Weighted cluster bounds for the ionic Hubbard model on a two-dimensional net with triangles, four-rings, hexagons and four sites per cell at n = 1

Spin-½ electrons move on an infinite two-dimensional lattice with sites A, B, C and D in each cell. Each cell's bonds, with the far end's cell offset in brackets, are of five types:
  α: A–B, C–D
  β: A–C, B–D
  γ: A–D
  δ: D–A(1,0)
  ζ: A–B(1,1), C–D(1,1)
Coordination numbers are 5 for A and D, and 3 for B and C.

  H = −Σ_bonds t T_ij + Σ_sites [U d_i + ε n_i],

with T_ij = Σ_σ (c†_iσ c_jσ + h.c.), n_i = n_i↑ + n_i↓ and d_i = n_i↑ n_i↓. Here t = 1 and U = 6; ε = −2 on A and D; ε = 2 on B and C. There is n = 1 electron per site, and e is the ground-state energy per site. How well do clusters of 2 to 7 sites, and stars, bound e from below?

Bounds are rounded outwards (lower ones down, upper ones up), and levels are rounded down unless marked “about”. Unless stated otherwise, gaps and percentages come from the printed numbers.

Single bonds. Sharing each site's terms equally among its bonds writes H − μ Σ n_i, with μ = 6.4, as a sum of two-site operators h.
  α, 2 per cell (1 = A, 2 = B): h = −T_12 + 1.2 d_1 + 2 d_2 − 1.68 n_1 − (22/15) n_2. With N = 0 to 4 electrons the lowest levels are 0, −2.5791, −4.5411, −4.2411 and −232/75.
  β, 2 per cell (1 = A, 2 = C): the same h as α.
  γ, 1 per cell (1 = A, 2 = D): h = −T_12 + 1.2(d_1 + d_2) − 1.68(n_1 + n_2). The levels are 0, −2.68, −2.76 − 0.2√109 ≥ −4.8481, −4.84 and −4.32.
  δ, 1 per cell (1 = D, 2 = A): the same h as γ.
  ζ, 2 per cell (1 = A, 2 = B): the same h as α.
A cell has ⟨Σ n_i⟩ = 4, so e ≥ [2 × (−4.5411) + 2 × (−4.5411) − 4.8481 − 4.8481 + 2 × (−4.5411) + 6.4 × 4]/4 = −2.8357.

Stars. Give each site its own terms, with μ = 3, and half of each of its bonds. Its neighbours then enter through a single orbital 2, with hopping ½√(Σt²).
  A and D: Σt² = 5 × 1², so h = −√1.25 T_12 + 6 d_1 − 5 n_1, with lowest levels 0, −2.5 − 0.5√30 ≥ −5.2387, −6.4217, −4.5 − 0.5√6 ≥ −5.7248 and −4 for N = 0 to 4.
  B and C: Σt² = 3 × 1², so h = −√0.75 T_12 + 6 d_1 − n_1, with lowest levels 0, −1.5, −2, 1.5 − √7 ≥ −1.1458 and 4 for N = 0 to 4.
So e ≥ [2 × (−6.4217) + 2 × (−2.0000) + 3 × 4]/4 ≥ −1.2109.

Upper bounds come from trial states. Uncorrelated sites, filled at random so as to minimize just the on-site terms, have energy 0. A Hartree–Fock state in a doubled cell (local spins up to 0.36, hardly any net spin) gives e ≤ −0.7231. Separate strips holding 15/16 of the bonds, in matrix-product states of bond dimension 120, give e ≤ −0.7517. A gap is the distance from a lower bound to −0.7517, relative to the energy 0.7517 gained over the uncorrelated sites.

Anderson's clusters. Averaging a ground state over the lattice's symmetries keeps its energy and gives equivalent terms equal means. The equivalent sites are A ~ D and B ~ C. So if a cluster operator h has the same total coefficient, for each type of term, as one cell of H − μ Σ n_i, then 4e − 4μ = ⟨h⟩, which is at least the lowest level λ of h over all sectors of particle number and Sᶻ. Each bound has its own best μ, and a cluster's means refer to a mixture of the lowest states of h with the right density. Several clusters (I, II, …) may share h, and then their λ add. In equal sharing, each of them counts once for every symmetric copy that it has per cell. The table gives the lower bound on e when each total is shared equally, and when the shares are optimized. Sites are named by position, so B10 is site B of cell (1,0).
row | sites | shape | bonds | largest sector | equal weights | optimized | gap | seconds
(a) | A00 B00 D00; C00 D11 A21 | triangle; path | 1α 1β 1γ; 1δ 1ζ | 9 | −1.7386 | −1.6497 | 119% | 0.1
(b) | A00 C00 D00 B11; A00 C00 D00 A10 | triangle, one dangling site; triangle, one dangling site | 1α 1β 1γ 1ζ; 1α 1β 1γ 1δ | 36 | −1.7520 | −1.5768 | 110% | 0.2
(c) | A00 C00 D00 D11; A00 C00 D00 A10 | triangle, one dangling site; triangle, one dangling site | 1α 1β 1γ 1ζ; 1α 1β 1γ 1δ | 36 | −1.6209 | −1.3827 | 84% | 0.2
(d) | C00 A11 B11 D11 A21 | triangle, two dangling sites | 1α 1β 1γ 1δ 1ζ | 100 | −1.5437 | −1.4690 | 95% | 0.1
(e) | A00 C00 D00 A10 D11 | triangle, two dangling sites | 1α 1β 1γ 1δ 1ζ | 100 | −1.4086 | −1.3324 | 77% | 0.1
(f) | C00 A11 B11 C11 D11 A21 | two triangles, two dangling sites | 2α 2β 1γ 1δ 1ζ | 400 | −1.2897 | −1.0820 | 44% | 0.5
(g) | A00 C00 A11 B11 C11 D11 A21 | two triangles, 4-ring, one dangling site | 2α 3β 1γ 1δ 2ζ | 1225 | −1.1785 | −1.0308 | 37% | 1
With equal weights (b) loses to some smaller cluster. Optimized, (f) with 6 sites beats every equal-weight row.

Number the sites as listed, from 1. Row (a) has bonds α 12, β 23, γ 13 in I and δ 23, ζ 12 in II. Its optimized weights, at μ = 3.96, round to
  h on I = −2 T_12 − 2 T_23 − T_13 + 2.04 d_1 + 2.04 d_3 + 9.81 d_2 − 2.74 n_1 − 2.74 n_3 − 3.79 n_2.
  h on II = −T_23 − 2 T_12 + 7.97 d_2 − 0.05 d_3 + 2.19 d_1 − 6.38 n_2 − 0.06 n_3 − 0.13 n_1.
With 0, 1, 2, … electrons the lowest levels are about 0.00, −6.59, −11.76, −12.902, −12.902, −11.60, −4.65 on I; 0.00, −7.10, −9.543, −9.539, −9.531, −6.98, −3.03 on II. The proved minima give e ≥ [−12.9021 − 9.5431 + 3.96 × 4]/4 = −1.6513. A separate certificate, not shown, has less rounded coefficients, and its own minima over all particle numbers give −1.6497.

Row (e) has bonds α 23, β 12, γ 13, δ 34, ζ 25. Its optimized weights, at μ = 3.36, round to
  h = −2 T_23 − 2 T_12 − T_13 − T_34 − 2 T_25 + 2.69 d_1 + 5.56 d_3 + 1.28 d_4 + 2.47 d_5 + 12 d_2 − 2.63 n_1 − 5.4 n_3 − 1.62 n_4 − 1.07 n_5 − 2.72 n_2.
The levels are about 0.00, −7.51, −13.42, −15.76, −17.71, −18.772, −18.768, −18.43, −17.17, −13.31, −2.88. The proved minimum gives e ≥ [−18.7723 + 3.36 × 4]/4 ≥ −1.3331. A separate certificate with less rounded coefficients gives −1.3324.

Row (f) has bonds α 23 45, β 24 35, γ 25, δ 56, ζ 15. Its optimized weights, at μ = 2.91, round to
  h = −0.37 T_23 − 1.63 T_45 − 0.37 T_24 − 1.63 T_35 − T_25 − T_56 − 2 T_15 + 1.11 d_2 + 11.1 d_5 − 0.21 d_6 + 5.18 d_1 + 3.41 d_3 + 3.41 d_4 − 1.15 n_2 − 8.7 n_5 + 0.03 n_6 − 0.64 n_1 − 0.59 n_3 − 0.59 n_4.
The levels are about 0.00, −9.94, −14.19, −15.18, −15.65, −15.971, −15.968, −15.968, −15.56, −13.36, −10.52, −5.63, 0.72. The proved minimum gives e ≥ [−15.9707 + 2.91 × 4]/4 ≥ −1.0827. A separate certificate with less rounded coefficients gives −1.0820.

Row (g) has bonds α 34 56, β 12 35 46, γ 36, δ 67, ζ 14 26. In its certificate, at μ = 3.21, h is the sum over rows of the coefficient times the average of the operators.
operators | equal share | mean at equal shares (uncertified) | optimized coefficient, rounded
T_ij on α bonds, total −2:
  T_34 | 1/2 | 1.09 | −0.47
  T_56 | 1/2 | 0.92 | −1.53
T_ij on β bonds, total −2:
  T_12 | 1/3 | 0.84 | −0.22
  T_35 | 1/3 | 0.77 | −0.38
  T_46 | 1/3 | 0.16 | −1.4
T_ij on ζ bonds, total −2:
  T_14 | 1/2 | 1.18 | −0.4
  T_26 | 1/2 | 0.85 | −1.6
d_i on A and D, total 12:
  d_1 | 1/4 | 0.32 | 0.18
  d_3 | 1/4 | 0.28 | 1.08
  d_6 | 1/4 | 0.26 | 10.21
  d_7 | 1/4 | 0.27 | 0.53
d_i on B and C, total 12:
  d_2 | 1/3 | 0.04 | 3.72
  d_4 | 1/3 | 0.06 | 4.68
  d_5 | 1/3 | 0.03 | 3.6
n_i on A and D, total −10.42:
  n_1 | 1/4 | 1.28 | −0.26
  n_3 | 1/4 | 1.22 | −1.11
  n_6 | 1/4 | 1.15 | −8.51
  n_7 | 1/4 | 1.24 | −0.54
n_i on B and C, total −2.42:
  n_2 | 1/3 | 0.85 | −0.49
  n_4 | 1/3 | 0.78 | −1.01
  n_5 | 1/3 | 0.71 | −0.92
The terms that leave no choice add −T_36 − T_67.
The levels are about 0.00, −9.56, −13.75, −14.76, −15.61, −16.27, −16.72, −16.964, −16.961, −16.74, −16.28, −14.26, −11.33, −6.98, −1.68. The proved minimum gives e ≥ [−16.9637 + 3.21 × 4]/4 ≥ −1.0310. A separate certificate with less rounded coefficients gives −1.0308. Equal weights let ⟨T_12⟩ exceed ⟨T_46⟩ by 0.68, and the optimum brings both to about 0.58.

Reweighting (g) gains 0.1477, or 35% of its gap at equal weights. By the unrounded bounds of separate runs, reweighting only T_ij gives 42% of that gain, only n_i gives 8% and only d_i gives 4%. Reweighting all but T_ij gives 25%, all but n_i gives 43% and all but d_i gives 47%.

The gap 0.2791 of (g) splits among the terms of H by the difference of their uncertified means:
term | coefficient per site | mean in the bound | in the best trial state | part of the gap
T_ij on α bonds | −0.5 | 0.89579 | 0.74885 | 0.0735
T_ij on β bonds | −0.5 | 0.58454 | 0.60030 | −0.0079
T_ij on γ bonds | −0.25 | 0.38315 | 0.32031 | 0.0157
T_ij on δ bonds | −0.25 | 0.79268 | 0.32976 | 0.1157
T_ij on ζ bonds | −0.5 | 0.99269 | 0.58730 | 0.2027
d_i on A and D | 3 | 0.28747 | 0.23073 | −0.1702
d_i on B and C | 3 | 0.03277 | 0.02559 | −0.0215
n_i on A and D | −1 | 1.23049 | 1.19498 | 0.0355
n_i on B and C | 1 | 0.76951 | 0.80502 | 0.0355
These approximate parts add up to 0.2790.

Result: −1.0308 ≤ e ≤ −0.7517, a gap of 37%. The lower bound comes from the separate certificate for row (g). The best mean-field energy found, −0.7231, is too high by 0.0286 to 0.3077.